Building Bazley's bound for ¹Σ⁺, ³Σ⁺ and ³Π in two electrons on charges 3/2, 1 and 1 (line, R = 1.25 bohr)

Two electrons move in the continuum around fixed point charges: X(1), X(2) and X(3) lie on a line in that order, with spacing R, where R = 1.25. In atomic units Ĥ = h₁ + h₂ + 1/r₁₂, with h = −∇²/2 − (3/2)/r_X(1) − 1/r_X(2) − 1/r_X(3). Energies omit the Coulomb energy among the centres, 1/1.25 + (3/2)/1.25 + (3/2)/2.5 = 2.6. The point group is C∞v, of whose rotations about the z axis only multiples of 45° are used to sort the states. In each of the sectors ¹Σ⁺ (totally symmetric), ³Σ⁺ and ³Π (transforming like x), the levels are E₀ ≤ E₁ ≤ …, with each multiplet counted once. Which configurations carry the lower bound on E₀?

Bounds are rounded outwards (lower ones down, upper ones up). Gaps and percentages come from the printed numbers.

The states of h below −0.293 are counted by the eigenvalues above 1 of its Birman–Schwinger kernel. Expanding that in 1518 Sturmians, with a bound on the rest, shows that eigenvalue number 31 is at most 0.97, so there are only 30: 10×σ + 6×π + 3×δ + φ. Gaussian orbitals |i⟩ approximate those, and 3×σ + 2×π more, marked °, allow for correlation. Bounds on their residuals prove h ≥ Σ eᵢ|i⟩⟨i| − 0.293(1 − P), where P projects on all 37. These are the main ones used below, with their radius about the centre of charge, their mean inverse distance from each kind of centre (which shows where they sit) and their e:

orbital | √⟨r²⟩ | ⟨1/r_X(1)⟩ | ⟨1/r_X(2)⟩ | ⟨1/r_X(3)⟩ | e
1σ | 1.19 | 1.26 | 1.17 | 0.61 | −2.5057
2σ | 1.62 | 0.90 | 0.84 | 0.99 | −1.7741
1π | 2.15 | 0.54 | 0.59 | 0.47 | −1.1226
3σ | 2.58 | 0.53 | 0.71 | 0.59 | −1.0116
5σ | 3.8 | 0.37 | 0.35 | 0.37 | −0.6966
2π | 3.2 | 0.39 | 0.38 | 0.40 | −0.6935
3π | 4.7 | 0.28 | 0.30 | 0.26 | −0.5557
6σ | 5.3 | 0.26 | 0.32 | 0.27 | −0.5063
6π | 8.1 | 0.17 | 0.18 | 0.16 | −0.3293
10σ | 9.0 | 0.16 | 0.19 | 0.16 | −0.3050
12σ° | 3.4 | 0.88 | 0.76 | 0.54 | −0.0748
8π° | 4.0 | 0.60 | 0.71 | 0.45 | −0.0420
13σ° | 3.8 | 0.55 | 1.34 | 0.63 | 0.0287

Without repulsion a configuration has its bare energy, the sum of its e. A state with an electron outside P is only known to lie above −2.5057 − 0.293 = −2.7987, a ceiling on every bound from these orbitals. Bazley's projection restores part of the repulsion: by Cauchy–Schwarz, 1/r₁₂ is at least the operator that is (Q r₁₂ Q)⁻¹ on a set Q of configurations and 0 elsewhere, so that replacement lowers every level. A bound is set either by an eigenvalue of the matrix inside Q or by something left outside. Q starts from the lowest configuration. Each later step adds the lowest one outside if that holds the bound down, and otherwise the one that gains most at that step. The first few give a certificate: with their bare energies D on a diagonal and a rounded matrix M ≥ Q r₁₂ Q, completing squares in D + M⁻¹ − x leaves as many negative ones as there are eigenvalues below x. That is done with the exact M⁻¹ and shown rounded, without terms under 0.0005, and rounding M and x can leave it a little below the table's row for the same configurations. The conclusions use each table's last row, and not these short certificates.

¹Σ⁺ has 13·14/2 (σ⊗σ) + 8·9/2 (π⊗π) + 3·4/2 (δ⊗δ) + 1·2/2 (φ⊗φ) = 134 configurations. From above, 256 correlated Gaussians give −4.2039, which leaves 0.8075 to recover from bare (1σ)².

added to Q | its bare energy | bound set by | E₀ ≥ | recovered
(1σ)² | −2.5057 − 2.5057 = −5.0114 | Q's matrix | −4.3201 | 85.6%
1σ 3σ | −2.5057 − 1.0116 = −3.5173 | Q's matrix | −4.3033 | 87.7%
(2σ)² | −1.7741 − 1.7741 = −3.5482 | Q's matrix | −4.2903 | 89.3%
(1π)² | −1.1226 − 1.1226 = −2.2452 | Q's matrix | −4.2857 | 89.9%
1σ 13σ° | −2.5057 + 0.0287 = −2.4770 | Q's matrix | −4.2820 | 90.3%
1σ 6σ | −2.5057 − 0.5063 = −3.0120 | 1σ 2σ | −4.2798 | 90.6%
1σ 2σ | −2.5057 − 1.7741 = −4.2798 | Q's matrix | −4.2780 | 90.8%
all 134 |  | Q's matrix | −4.2358 | 96.0%

For the first three, with x = −4.292:

rows of M | rows of M⁻¹, to four decimals | diagonal of D + M⁻¹ − x
1.447  −0.362  0.330 | 0.7365  0.0881  −0.1025 | 0.0171
−0.362  2.544  −0.414 | 0.0881  0.4172  0.0713 | 1.1919
0.330  −0.414  2.016 | −0.1025  0.0713  0.5274 | 1.2712

The quadratic form is about 1.271(v₃ − 0.081v₁ + 0.056v₂)² + 1.188(v₂ + 0.079v₁)² + 0.0014v₁². Outside Q nothing is below 1σ 2σ at −4.2798, so E₀ ≥ −4.292, against the table's −4.2903.

³Σ⁺ has 13·12/2 (σ⊗σ) + 8·7/2 (π⊗π) + 3·2/2 (δ⊗δ) = 109 configurations. From above, 256 correlated Gaussians give −3.7837, which leaves 0.4961 to recover from bare 1σ 2σ.

added to Q | its bare energy | bound set by | E₀ ≥ | recovered
1σ 2σ | −2.5057 − 1.7741 = −4.2798 | Q's matrix | −3.8288 | 90.9%
2σ 3σ | −1.7741 − 1.0116 = −2.7857 | Q's matrix | −3.8144 | 93.8%
1σ 5σ | −2.5057 − 0.6966 = −3.2023 | Q's matrix | −3.8120 | 94.3%
1σ 12σ° | −2.5057 − 0.0748 = −2.5805 | Q's matrix | −3.8098 | 94.7%
2σ 6σ | −1.7741 − 0.5063 = −2.2804 | Q's matrix | −3.8079 | 95.1%
2σ 13σ° | −1.7741 + 0.0287 = −1.7454 | Q's matrix | −3.8060 | 95.5%
2σ 10σ | −1.7741 − 0.3050 = −2.0791 | Q's matrix | −3.8045 | 95.8%
all 109 |  | Q's matrix | −3.7905 | 98.6%

For the first three, with x = −3.816:

rows of M | rows of M⁻¹, to four decimals | diagonal of D + M⁻¹ − x
2.23  −0.53  0.28 | 0.4707  0.0787  −0.0287 | 0.0069
−0.53  3.06  −0.30 | 0.0787  0.3425  0.0214 | 1.3728
0.28  −0.30  3.77 | −0.0287  0.0214  0.2691 | 0.8828

The quadratic form is about 1.373(v₂ + 0.057v₁ + 0.016v₃)² + 0.882(v₃ − 0.034v₁)² + 0.0014v₁². Outside Q nothing is below 1σ 3σ at −3.5173, so E₀ ≥ −3.816, against the table's −3.8120.

³Π has 13·8 (σ⊗π) + 8·3 (π⊗δ) + 3·1 (δ⊗φ) = 131 configurations. From above, 256 correlated Gaussians give −3.1742, which leaves 0.4541 to recover from bare 1σ 1π.

added to Q | its bare energy | bound set by | E₀ ≥ | recovered
1σ 1π | −2.5057 − 1.1226 = −3.6283 | Q's matrix | −3.2100 | 92.1%
1σ 3π | −2.5057 − 0.5557 = −3.0614 | Q's matrix | −3.2054 | 93.1%
1π 3σ | −1.1226 − 1.0116 = −2.1342 | Q's matrix | −3.2018 | 93.9%
1σ 8π° | −2.5057 − 0.0420 = −2.5477 | Q's matrix | −3.1994 | 94.5%
2σ 2π | −1.7741 − 0.6935 = −2.4676 | 1σ 2π | −3.1992 | 94.5%
1σ 2π | −2.5057 − 0.6935 = −3.1992 | Q's matrix | −3.1970 | 95.0%
1σ 6π | −2.5057 − 0.3293 = −2.8350 | Q's matrix | −3.1947 | 95.5%
all 131 |  | Q's matrix | −3.1814 | 98.4%

For the first three, with x = −3.204:

rows of M | rows of M⁻¹, to four decimals | diagonal of D + M⁻¹ − x
2.40  −0.55  −0.29 | 0.4332  0.0521  0.0383 | 0.0089
−0.55  4.54  0.05 | 0.0521  0.2266  0.0012 | 0.3692
−0.29  0.05  3.21 | 0.0383  0.0012  0.3150 | 1.3848

The quadratic form is about 1.385(v₃ + 0.028v₁ + 0.001v₂)² + 0.369(v₂ + 0.141v₁)² + 0.0005v₁². Outside Q nothing is below 1σ 2π at −3.1992, so E₀ ≥ −3.204, against the table's −3.2018.

Taking out of the full Q every configuration with an orbital of one symmetry lowers the bounds by:

orbitals | ¹Σ⁺ | ³Σ⁺ | ³Π
σ | 0.7756 (to bare (1σ)²) | 0.4893 (to bare 1σ 2σ) | 0.4469 (to bare 1σ 1π)
π | 0.0174 | 0.0034 | 0.4469 (to bare 1σ 1π)
δ | 0.0001 | under 0.0001 | 0.0025
φ | under 0.0001 | unused | 0.0001

The full bounds took 30 s. In the vector that attains each (uncertified), the slack comes from the projected repulsion and from replacing h by e. Those two parts reach from the unrounded bound up to that vector's own true energy, and so need not add up to the gap to the Gaussians' upper bound. That gap is also given relative to the ionization energy (the ion's ground energy, from a separate trial function, less this level's upper bound: −2.505 + 4.203 = 1.698 for ¹Σ⁺, −2.505 + 3.783 = 1.278 for ³Σ⁺, −2.505 + 3.174 = 0.669 for ³Π).

sector | leading weights | true − projected repulsion | ⟨h₁ + h₂⟩ − bare | gap
¹Σ⁺ | (1σ)² 0.950, 1σ 2σ 0.016, 1σ 3σ 0.013 | 0.7430 − 0.7067 = 0.0363 | 0.0032 | 0.0319 (1.9%)
³Σ⁺ | 1σ 2σ 0.984, 2σ 3σ 0.0052, 1σ 3σ 0.0037 | 0.4750 − 0.4697 = 0.0053 | 0.0025 | 0.0068 (0.53%)
³Π | 1σ 1π 0.953, 1σ 3π 0.033, 1σ 2π 0.0049 | 0.4224 − 0.4153 = 0.0071 | 0.0022 | 0.0072 (1.1%)